Bounding an observable with 2-RDM conditions: 8 electrons in 7 orbitals of aniline with its N–H8 and N–H9 bonds stretched to 1.15 Å

Aniline (C₆H₇N, SMILES Nc1ccccc1, with its heavy atoms numbered from the left), with its N–H8 and N–H9 bonds stretched from 1.01 to 1.15 Å. Bond lengths in Å: C2–C3, C2–C7 1.39; C6–C7 1.38. We keep 8 electrons in 7 localized RHF/6-31G orbitals, and freeze the other 42. Filled in the mean field: 1 = sp(N), 2 = σ(N–H8), 3 = σ(N–H9), 4 = π(C2–C7–C6). Empty: 5 = σ*(N–H8), 6 = σ*(N–H9), 7 = π*(C3–C2–C7).

H = Σ h_pq E_pq + ½ Σ (pq|rs)(E_pq E_rs − δ_qr E_ps), where E_pq = a_p†a_q + b_p†b_q, and a and b annihilate up and down electrons. Our bounds are for this finite model, defined by these rounded integrals, with h_pq = h_qp, (pq|rs) = (qp|rs) = (rs|pq) and all others zero. Repulsion integrals under 15 were replaced by their mean field. All energies are in millihartree.
h11 = −3511, h22 = −3668, h33 = −3704, h44 = −1968, h55 = −2773, h66 = −2806, h77 = −1942, h12 = −126, h13 = −126, h14 = 58, h15 = −56, h16 = −56, h17 = 328, h23 = −193, h24 = −6, h25 = −572, h26 = −44, h27 = −57, h34 = −7, h35 = −44, h36 = −525, h37 = −57, h47 = 161, h56 = −5, h57 = −4, h67 = −4
(11|11) = 668, (11|22) = 511, (11|33) = 511, (11|44) = 210, (11|55) = 481, (11|66) = 481, (11|77) = 308, (22|22) = 701, (22|33) = 450, (22|44) = 180, (22|55) = 643, (22|66) = 426, (22|77) = 266, (33|33) = 701, (33|44) = 198, (33|55) = 426, (33|66) = 643, (33|77) = 266, (44|44) = 401, (44|55) = 174, (44|66) = 191, (44|77) = 339, (55|55) = 649, (55|66) = 405, (55|77) = 253, (66|66) = 649, (66|77) = 253, (77|77) = 447
(12|12) = 40, (13|13) = 40, (15|15) = 25, (16|16) = 25, (17|17) = 36, (23|23) = 24, (25|25) = 174, (26|26) = 21, (35|35) = 21, (36|36) = 174, (47|47) = 63, (56|56) = 18
(11|12) = 33, (11|13) = 33, (11|15) = 15, (11|16) = 15, (11|17) = −100, (11|25) = 139, (11|36) = 139, (11|47) = −39, (11|56) = −26, (22|12) = 17, (22|15) = 21, (22|17) = −71, (22|23) = 27, (22|25) = 52, (22|27) = 21, (22|35) = 31, (22|36) = 119, (22|37) = 18, (22|47) = −34, (22|67) = 16, (33|13) = 17, (33|16) = 21, (33|17) = −71, (33|23) = 27, (33|25) = 119, (33|26) = 31, (33|27) = 18, (33|36) = 52, (33|37) = 21, (33|47) = −26, (33|57) = 16, (44|17) = 28, (44|25) = 23, (44|47) = 37, (55|15) = 18, (55|17) = −66, (55|23) = 15, (55|27) = 18, (55|35) = 25, (55|36) = 115, (55|37) = 15, (55|47) = −31, (66|16) = 18, (66|17) = −66, (66|23) = 15, (66|25) = 115, (66|26) = 25, (66|27) = 15, (66|37) = 18, (66|47) = −23, (77|17) = 27, (77|25) = 44, (77|36) = 44, (77|47) = −50
(12|15) = 26, (13|16) = 26, (17|25) = −30, (17|36) = −30, (23|25) = 17, (23|26) = 18, (23|35) = 18, (23|36) = 17, (23|56) = 15, (25|36) = 58, (26|56) = 17, (35|56) = 17

We want two-sided bounds on A = m4n7, a charge correlation of π(C2–C7–C6) and π*(C3–C2–C7), in the lowest singlet. Which conditions matter for it? The variational 2-RDM (two-electron reduced density matrix) lower bound, or bootstrap, is a semidefinite program. Its unknowns are the one- and two-body moments (expectation values), and it minimizes ⟨H⟩ under conditions that the true state meets. The moments that it finds, the minimizer, need not be those of any state. They can be taken real, and averaged over spin rotations. We start with the sum rules ⟨N⟩ = 8, ⟨E_pq N⟩ = 8⟨E_pq⟩ and ⟨S²⟩ = 0, and with ⟨O†O⟩ ≥ 0 for every O that removes two electrons (the P condition), adds two (Q) or moves one (G). To bound A, we minimize ⟨A⟩ or ⟨−A⟩ instead, with the ceiling ⟨H⟩ ≤ −15252.77, which is just above the energy of multireference CISD (up to two electrons moved from 2222000, 2022200 or 2202020). We build several such CI states with the help of the exact eigenvector, and pick one with a small error. At each step we try further conditions, going on to larger ones, up to a limit, if none gains much. We shortlist them by their results, and from that list keep the cheapest that narrows the range at least half as much as the best. Tables also give the gain in the energy bound.

For orbital 1, say, α1 = a1†a1, β1 = b1†b1, α1′ = 1 − α1, n1 = E11, m1 = 2 − n1, S1 is its spin, and z1 and s1 project on zero and single occupation. A configuration lists the number of electrons in each orbital. We compare with a trial state, here the lowest singlet eigenvector, at −15252.975. Its main configurations, with their weights rounded down, are 2222000 96.5%, 2022200 1.1%, 2202020 1.1%, 2220002 0.38%, 2112110 0.23%, 1122101 0.10%. Numbers are computed in floating point unless they are called proved. Proved bounds are rounded outwards. Unproved energies and gains can be off by 1 in their last digit, as we round them so that they add up. Working uses the printed numbers, an expectation value given without working uses the unrounded moments, and a 0 may be a small number rounded.

The trial state has ⟨A⟩ = 0.0165. Adding λA to H, made Hermitian, would change its energy by λ⟨A⟩ − ½χλ² to second order, with χ = 0.137 per hartree. So actual states with a small extra energy g can shift ⟨A⟩ by about √(2χg). P, Q and G bound the energy by −15255.813, which is g = 3.043 below the ceiling, and that suggests a range of ±0.0289. Diagonalizing H + λA for all λ shows that actual singlet states within that g shift it by −0.0162 and +0.0415 at most.

Step 1. The range is 0.0012 to 0.0639, a width of 0.0627. We always look at the end that is further from the trial state's value. Here that is the upper end, the minimizer of ⟨−A⟩. We show a few of the moments, rounded, in units of 10⁻⁴. We mostly pick ones that differ a lot from the trial state's, or that A or a test below depends on.
moment | meaning | trial state | minimizer
m4 | holes in π(C2–C7–C6) | 84 | 329
n7 | electrons in π*(C3–C2–C7) | 123 | 361
m4n7 | holes in π(C2–C7–C6) times electrons in π*(C3–C2–C7) | 165 | 639
S2·S6 | spin correlation of σ(N–H8) and σ*(N–H9) | 1 | 16
E74² | a pair from π(C2–C7–C6) to π*(C3–C2–C7) | −1262 | −2422
E41n5 | an electron from sp(N) to π(C2–C7–C6), times electrons in σ*(N–H8) | −2 | −22
E76n5 | an electron from σ*(N–H9) to π*(C3–C2–C7), times electrons in σ*(N–H8) | 2 | 143
Against the trial state, the minimizer changes the terms of H that move no electrons by +17.82. Among the others, it saves most on moving a pair from π(C2–C7–C6) to π*(C3–C2–C7) (−7.31).
With K = n5 + n6 + n7 electrons excited, ⟨K(K − 1)⟩/⟨K⟩ would be 1 for double excitations alone. It is 1.04 in the trial state and 2.30 in the minimizer, whose excitations come in larger bunches.

In the first two steps we search separately for broken equations ⟨[H, E_pq]⟩ = 0, and may reserve a numbered test for one of them, even if other kinds of test promise more. To find the other numbered tests, we scan thousands of simple inequalities at the minimizer, and pick a few that it breaks, favouring short ones with a large estimated gain.

(1) An eigenstate's energy doesn't change to first order when π(C2–C7–C6) is rotated into sp(N), so ⟨[H, E14]⟩ = 0. We write out the commutator's largest terms, with the moments as plain numbers, and add the others last.
⟨[H, E14]⟩ = ⟨−58 m4 − 331 E41m2 + 307 E41n5 + 290 E41n6 − 27 E71E74 + 191 m4E41 − 313 E41m3 + …⟩ = −58(0.0329) − 331(−0.0024) + 307(−0.0022) + 290(−0.002) − 27(−0.0199) + 191(−0.0028) − 313(−0.0017) + 1.11 ≈ −0.72, which is impossible.

Erdahl's T2 condition is ⟨O†O + OO†⟩ ≥ 0 for any sum O of products of a creator followed by two annihilators. The three-body terms cancel.
(2) This tests the amplitude for moving an electron from σ*(N–H9) to π*(C3–C2–C7) with the T2 operators u = b6†a5a6, v = b2†a3a6 and w = b7†a5a6, writing (u,v) for ⟨u†v + vu†⟩.
(u,u) = ⟨α5α6β6′ + α5′α6′β6⟩ = ⟨β6 + α5α6 − α5β6 − α6β6⟩ = 167 + 37 − 51 − 145 = 8
(v,v) = ⟨β2′α3α6 + β2α3′α6′⟩ = ⟨α3′ − β2′α3′ + β2′α6 − α3′α6⟩ = 153 − 38 + 46 − 152 = 9
(w,w) = ⟨α5α6β7′ + α5′α6′β7⟩ = ⟨β7 + α5α6 − α5β7 − α6β7⟩ = 181 + 37 − 68 − 68 = 82
(u,v) = ⟨−a3†b6†b2a5⟩ = 15
(u,w) = ⟨b7†b6 − b7†b6α5 − b7†b6α6⟩ = −6 − 38 − 2 = −46
(v,w) = ⟨−a3†b7†b2a5⟩ = 4
For O = 3u − 2v + w, (O,O) = 9(8) + 4(9) + 82 − 12(15) + 6(−46) − 4(4) = −282, which is impossible. The trial state gives 171.

(3) The spin of σ*(N–H9) can couple to σ(N–H8) only while that holds one electron, and S2·S6 is −¾ in a singlet and ¼ in a triplet. So S2·S6 ≤ ¼ s2.
⟨¼ s2 − S2·S6⟩ = ¼(39) − 16 = −6.25, which is impossible. The trial state gives 8.7.

T1 is like T2, but for products of three annihilators. Braces limit O to some orbitals. Three sets in braces give the orbitals for each of O's three factors. Doublet or quartet limits O to that spin. We can ask that a few orbitals have a positive reduced density matrix, with only the electron numbers and spins that the other orbitals can complete. Its higher moments are new unknowns, shared with any other condition on those orbitals. The Brillouin conditions are ⟨[H, E_pq]⟩ = 0, which holds in any eigenstate.
A condition's cost is its number of Lagrange multipliers: one for an equation or inequality, and r(r + 1)/2 for each spin block with r rows, which makes 3724 for P, Q and G.
To search for good orbitals for a type of condition, we estimate the gains of many choices for the end that we look at, solve with up to three of the most promising, and list the best for that end. Other candidates may just take the orbitals of a numbered test. In all we solve with 15 conditions, and list 9.
condition | cost | energy gain | least ⟨A⟩ | greatest ⟨A⟩ | width
(2) alone | 1 | 0.106 | 0.0012 | 0.0627 | 0.0615
(1) alone | 1 | 0.000 | 0.0012 | 0.0636 | 0.0624
density matrix of {2,6} | 15 | 0.019 | 0.0012 | 0.0638 | 0.0626
Brillouin conditions | 21 | 0.000 | 0.0012 | 0.0634 | 0.0622
T2 on {5,6} | 39 | 0.005 | 0.0012 | 0.0639 | 0.0627
(3) for every choice of orbitals | 42 | 0.022 | 0.0012 | 0.0638 | 0.0626
quartet T2 on {1,4,7} | 45 | 0.105 | 0.0012 | 0.0621 | 0.0609
T2 on {2,6,7}†{6}{3,5} | 99 | 0.125 | 0.0013 | 0.0623 | 0.0610
T1 on {2,3}{5,6}{1,3,5,6} | 289 | 0.447 | 0.0019 | 0.0596 | 0.0577
The Brillouin conditions close 0% of the energy gap, and 1% of the range. We keep T1 on {2,3}{5,6}{1,3,5,6}.

Step 2. We look at the upper end, the minimizer of ⟨−A⟩.
moment | meaning | trial state | minimizer
m4 | holes in π(C2–C7–C6) | 84 | 306
n7 | electrons in π*(C3–C2–C7) | 123 | 332
m4n7 | holes in π(C2–C7–C6) times electrons in π*(C3–C2–C7) | 165 | 596
n6n7 | electrons in σ*(N–H9) times electrons in π*(C3–C2–C7) | 16 | 297
E74² | a pair from π(C2–C7–C6) to π*(C3–C2–C7) | −1262 | −2344
⟨K(K − 1)⟩/⟨K⟩ is 2.35, against 1.04 in the trial state.

(4) X = α3′ + β7 − α6 takes integer values, so X(X − 1) ≥ 0.
⟨½X(X − 1)⟩ = ⟨α6 − α3′α6 + α3′β7 − α6β7⟩ = 165 − 148 + 50 − 74 = −7, which is impossible. The trial state gives 5.4.

(5) This tests the amplitude for moving a pair from π(C2–C7–C6) to π*(C3–C2–C7) with the T1 operators u = a1a7b7, v = a4a7b7 and w = a1a4b4.
(u,u) = ⟨α1α7β7 + α1′α7′β7′⟩ = ⟨α1′ − α1′α7 − α1′β7 + α7β7⟩ = 40 − 38 − 32 + 153 = 123
(v,v) = ⟨α4α7β7 + α4′α7′β7′⟩ = ⟨α4′ − α4′α7 − α4′β7 + α7β7⟩ = 153 − 152 − 146 + 153 = 8
(w,w) = ⟨α1α4β4 + α1′α4′β4′⟩ = ⟨1 − α1′ − α4′ − β4′ + α1′α4′ + α1′β4′ + α4′β4′⟩ = 10000 − 40 − 153 − 153 + 23 + 26 + 141 = 9844
(u,v) = ⟨−a4†a1 + a4†a1α7 + a4†a1β7⟩ = −(−16) + (−15) + (−18) = −17
(u,w) = ⟨a7†b7†b4a4⟩ = −1172
(v,w) = ⟨−a7†b7†b4a1⟩ = 102
For O = 9u + 2v + w, (O,O) = 81(123) + 4(8) + 9844 + 36(−17) + 18(−1172) + 4(102) = −1461, which is impossible. The trial state gives 2562.

T2′ extends T2 by letting each of its two squares add its own single annihilators, on any of the same orbitals, to O.
We solve with 23 conditions, and list 10. From a long list like this one we also drop some at random, but never the best of all for that end.
condition | cost | energy gain | least ⟨A⟩ | greatest ⟨A⟩ | width
Brillouin conditions | 21 | 0.004 | 0.0019 | 0.0591 | 0.0572
T1 on {1,4,7} | 37 | 0.206 | 0.0019 | 0.0565 | 0.0546
density matrix of {1,4,7} | 105 | 0.430 | 0.0021 | 0.0542 | 0.0521
(4) for every choice of orbitals | 105 | 0.003 | 0.0019 | 0.0595 | 0.0576
(5) for every choice of orbitals | 210 | 0.011 | 0.0019 | 0.0581 | 0.0562
density matrices of {1,4,7}, {2,4,7}, {2,6,7} and {5,6,7} | 420 | 0.702 | 0.0021 | 0.0504 | 0.0483
T1 on {1,4}{1,6,7}{4,5,6,7} | 480 | 0.384 | 0.0019 | 0.0544 | 0.0525
quartet T1 | 630 | 0.375 | 0.0021 | 0.0542 | 0.0521
T1 on {1,4,5,6,7} | 875 | 0.394 | 0.0021 | 0.0542 | 0.0521
T2′ on {6,7}†{1,2,7}{2,5,6} | 1126 | 0.274 | 0.0019 | 0.0570 | 0.0551
We keep the density matrix of {1,4,7}.

Step 3. We look at the upper end, the minimizer of ⟨−A⟩.
moment | meaning | trial state | minimizer
m4 | holes in π(C2–C7–C6) | 84 | 281
n7 | electrons in π*(C3–C2–C7) | 123 | 321
m2m4 | holes in σ(N–H8) times holes in π(C2–C7–C6) | 2 | 278
m4n7 | holes in π(C2–C7–C6) times electrons in π*(C3–C2–C7) | 165 | 542
E74² | a pair from π(C2–C7–C6) to π*(C3–C2–C7) | −1262 | −2237
⟨K(K − 1)⟩/⟨K⟩ is 2.31, against 1.04 in the trial state.

(6) This tests the amplitude for moving an electron from σ*(N–H9) to π*(C3–C2–C7) with the T2 operators u = b2†a4a7 and v = b2†a4a6.
(u,u) = ⟨β2′α4α7 + β2α4′α7′⟩ = ⟨α4′ − β2′α4′ + β2′α7 − α4′α7⟩ = 141 − 70 + 70 − 138 = 3
(v,v) = ⟨β2′α4α6 + β2α4′α6′⟩ = ⟨α4′ − β2′α4′ + β2′α6 − α4′α6⟩ = 141 − 70 + 34 − 66 = 39
(u,v) = ⟨a7†a6β2′ − a7†a6α4′⟩ = 32 − (−7) = 39
For O = 2u − v, (O,O) = 4(3) + 39 − 4(39) = −105, which is impossible. The trial state gives 57.

(7) This tests the amplitude for moving an electron from σ*(N–H9) to π*(C3–C2–C7) with the T1 operators u = a4a5b6, v = a4a5b7 and w = a4b6a7.
(u,u) = ⟨α4α5β6 + α4′α5′β6′⟩ = ⟨α4′ − α4′α5 − α4′β6 + α5β6⟩ = 141 − 65 − 63 + 36 = 49
(v,v) = ⟨α4α5β7 + α4′α5′β7′⟩ = ⟨α4′ − α4′α5 − α4′β7 + α5β7⟩ = 141 − 65 − 132 + 67 = 11
(w,w) = ⟨α4β6α7 + α4′β6′α7′⟩ = ⟨α4′ − α4′β6 − α4′α7 + β6α7⟩ = 141 − 63 − 138 + 68 = 8
(u,v) = ⟨−b7†b6α4′ + b7†b6α5⟩ = −(−5) + 32 = 37
(u,w) = ⟨a7†a5α4′ − a7†a5β6⟩ = −7 − 29 = −36
(v,w) = ⟨−a7†b6†b7a5⟩ = −1
For O = u − v + w, (O,O) = 49 + 11 + 8 − 2(37) + 2(−36) − 2(−1) = −76, which is impossible. The trial state gives 51.

Three-positivity is ⟨O†O⟩ ≥ 0 for every O with terms of degree one and three, with the three-body moments as new unknowns.
We solve with 29 conditions, and list 10.
condition | cost | energy gain | least ⟨A⟩ | greatest ⟨A⟩ | width
T2 on {2}†{4}{6,7} | 13 | 0.092 | 0.0021 | 0.0531 | 0.0510
Brillouin conditions | 21 | 0.005 | 0.0021 | 0.0537 | 0.0516
T1 on {4,5,6,7} | 220 | 0.164 | 0.0021 | 0.0523 | 0.0502
T1 on {2,3,5,6,7} | 875 | 0.478 | 0.0026 | 0.0486 | 0.0460
three-positivity on {5,6,7} | 1094 | 0.157 | 0.0021 | 0.0520 | 0.0499
density matrices of {2,5,6,7} and {3,5,6,7} | 1804 | 0.686 | 0.0032 | 0.0452 | 0.0420
T2 on {5,6,7}†{1,2,3}{5,6,7} | 1863 | 0.507 | 0.0028 | 0.0480 | 0.0452
T1 on {1,2,3,5,6,7} | 2695 | 1.085 | 0.0045 | 0.0410 | 0.0365
T2′ on {2,5,6,7} | 2928 | 0.330 | 0.0023 | 0.0498 | 0.0475
T2 on {5,6,7}†{1,2,3,5}{3,5,6,7} | 4350 | 0.556 | 0.0030 | 0.0474 | 0.0444
We keep the density matrices of {2,5,6,7} and {3,5,6,7}.

Step 4. We look at the upper end, the minimizer of ⟨−A⟩. The unit is now 10⁻⁵.
moment | meaning | trial state | minimizer
m4 | holes in π(C2–C7–C6) | 837 | 2357
z4 | π(C2–C7–C6) empty | 404 | 1072
m2n5 | holes in σ(N–H8) times electrons in σ*(N–H8) | 5172 | 5418
m4n7 | holes in π(C2–C7–C6) times electrons in π*(C3–C2–C7) | 1647 | 4520
E74² | a pair from π(C2–C7–C6) to π*(C3–C2–C7) | −12617 | −20415
⟨K(K − 1)⟩/⟨K⟩ is 1.45, against 1.04 in the trial state.

(8) This tests the amplitude for moving a pair from sp(N) to σ(N–H8) with the T1 operators u = a2b2a5, v = a2a3b6 and w = a1b1a5.
(u,u) = ⟨α2β2α5 + α2′β2′α5′⟩ = ⟨α5 + α2′β2′ − α2′α5 − β2′α5⟩ = 1532 + 1243 − 1443 − 1266 = 66
(v,v) = ⟨α2α3β6 + α2′α3′β6′⟩ = ⟨β6 + α2′α3′ − α2′β6 − α3′β6⟩ = 1530 + 103 − 151 − 1260 = 222
(w,w) = ⟨α1β1α5 + α1′β1′α5′⟩ = ⟨α5 + α1′β1′ − α1′α5 − β1′α5⟩ = 1532 + 197 − 148 − 151 = 1430
(u,v) = ⟨−a3†b6†b2a5⟩ = 74
(u,w) = ⟨a2†b2†b1a1⟩ = 297
(v,w) = 0
For O = 10u − 3v − 2w, (O,O) = 100(66) + 9(222) + 4(1430) − 60(74) − 40(297) + 12(0) = −2002, which is impossible. The trial state gives 1893.

(9) This tests the amplitude for moving an electron from σ(N–H8) to σ(N–H9) with the T2 operators u = b3†a2a5, v = b4†a4a5 and w = b2†a3a5.
(u,u) = ⟨α2β3′α5 + α2′β3α5′⟩ = ⟨α2′ − α2′β3′ − α2′α5 + β3′α5⟩ = 1462 − 135 − 1443 + 153 = 37
(v,v) = ⟨α4β4′α5 + α4′β4α5′⟩ = ⟨α4′ − α4′β4′ − α4′α5 + β4′α5⟩ = 1179 − 1072 − 190 + 176 = 93
(w,w) = ⟨β2′α3α5 + β2α3′α5′⟩ = ⟨α3′ − β2′α3′ + β2′α5 − α3′α5⟩ = 1466 − 135 + 1266 − 138 = 2459
(u,v) = ⟨−a4†b3†b4a2⟩ = 83
(u,w) = ⟨−a3†b3†b2a2⟩ = −259
(v,w) = ⟨−a3†b4†b2a4⟩ = 83
For O = 9u − 6v + w, (O,O) = 81(37) + 36(93) + 2459 − 108(83) + 18(−259) − 12(83) = −5818, which is impossible. The trial state gives 988.

We solve with 30 conditions, and list 10.
condition | cost | energy gain | least ⟨A⟩ | greatest ⟨A⟩ | width
Brillouin conditions | 21 | 0.006 | 0.0032 | 0.0447 | 0.0415
T1 on {1,2}{5,6}{1,2,3} | 157 | 0.037 | 0.0033 | 0.0448 | 0.0415
T2 on {2,3,4}†{5}{2,3,4} | 216 | 0.013 | 0.0032 | 0.0450 | 0.0418
T2 on {2,3}†{5,6}{2,3,5} | 308 | 0.020 | 0.0032 | 0.0449 | 0.0417
T1 on {1,2,6}{1,3,5,6}{2,3,5,6} | 796 | 0.299 | 0.0040 | 0.0414 | 0.0374
density matrix of {2,3,5,6} | 902 | 0.331 | 0.0042 | 0.0409 | 0.0367
density matrix of {2,3,4,5} | 902 | 0.066 | 0.0033 | 0.0443 | 0.0410
T1 on {1,2,3,5,6,7} | 2695 | 0.467 | 0.0046 | 0.0393 | 0.0347
T2 on {1,2,3,5,7}†{1,2,3}{1,3,5,6} | 6085 | 0.202 | 0.0037 | 0.0428 | 0.0391
all of T1 | 6958 | 0.561 | 0.0049 | 0.0373 | 0.0324
We keep the density matrix of {2,3,5,6}.

Step 5. We look at the upper end, the minimizer of ⟨−A⟩. The unit is now 10⁻⁴.
moment | meaning | trial state | minimizer
m4 | holes in π(C2–C7–C6) | 84 | 212
n7 | electrons in π*(C3–C2–C7) | 123 | 253
m4n7 | holes in π(C2–C7–C6) times electrons in π*(C3–C2–C7) | 165 | 409
n6n7 | electrons in σ*(N–H9) times electrons in π*(C3–C2–C7) | 16 | 101
E74² | a pair from π(C2–C7–C6) to π*(C3–C2–C7) | −1262 | −1950
⟨K(K − 1)⟩/⟨K⟩ is 1.41, against 1.04 in the trial state.

(10) This tests the amplitude for moving an electron from σ(N–H8) to π*(C3–C2–C7) with the T2 operators u = b2†a3a6, v = b7†a3a6 and w = b3†a2a6.
(u,u) = ⟨β2′α3α6 + β2α3′α6′⟩ = ⟨α3′ − β2′α3′ + β2′α6 − α3′α6⟩ = 145 − 10 + 11 − 143 = 3
(v,v) = ⟨α3α6β7′ + α3′α6′β7⟩ = ⟨α6 − α3′α6 + α3′β7 − α6β7⟩ = 151 − 143 + 22 − 26 = 4
(w,w) = ⟨α2β3′α6 + α2′β3α6′⟩ = ⟨α2′ − α2′β3′ − α2′α6 + β3′α6⟩ = 145 − 10 − 10 + 125 = 250
(u,v) = ⟨b7†b2α3′ − b7†b2α6⟩ = 5 − 0 = 5
(u,w) = ⟨−a3†b3†b2a2⟩ = −22
(v,w) = ⟨−a2†b7†b3a3⟩ = −4
For O = 11u − 8v + w, (O,O) = 121(3) + 64(4) + 250 − 176(5) + 22(−22) − 16(−4) = −431, which is impossible. The trial state gives 385.

We solve with 26 conditions, and list 10.
condition | cost | energy gain | least ⟨A⟩ | greatest ⟨A⟩ | width
(10) alone | 1 | 0.005 | 0.0042 | 0.0408 | 0.0366
Brillouin conditions | 21 | 0.008 | 0.0042 | 0.0403 | 0.0361
T2′ on {1,3,6} | 606 | 0.004 | 0.0042 | 0.0408 | 0.0366
density matrix of {2,3,6,7} | 902 | 0.065 | 0.0044 | 0.0400 | 0.0356
doublet T2 on {1,2,3,6,7}†{1,3}{1,6,7} | 1540 | 0.025 | 0.0042 | 0.0405 | 0.0363
T1 on {1,2,3,5,6,7} | 2695 | 0.261 | 0.0052 | 0.0376 | 0.0324
T2′ on {1,2,4,7} | 2928 | 0.044 | 0.0042 | 0.0403 | 0.0361
quartet T2 on {1,2,3,7}†{1,3,4,5,6,7}{2,3,4,5,6,7} | 3570 | 0.215 | 0.0049 | 0.0381 | 0.0332
all of T1 | 6958 | 0.324 | 0.0054 | 0.0361 | 0.0307
T2′ on {1,3,4,6,7} | 10455 | 0.161 | 0.0045 | 0.0380 | 0.0335
We keep T1 on {1,2,3,5,6,7}.

In one more step we solve with 20 conditions, but the one that we would keep narrows the range by only 4%. We stop without it.

For comparison, we add whole conditions to P, Q and G in place of ours.
condition | cost | energy gap | width | width with the Brillouin conditions too
all of T1 | 6958 | 0.888 | 0.0356 | 0.0353
all of T2′ | 74781 | 0.076 | 0.0175 | 0.0174

For the conditions that we kept, the Lagrange multipliers write A and −A as constants plus terms with nonnegative expectation values (sum-of-squares certificates, too long to print). Rounding them and the trial state, checking in exact arithmetic and rounding the result outwards proves 0.0052 ≤ ⟨A⟩ ≤ 0.0377.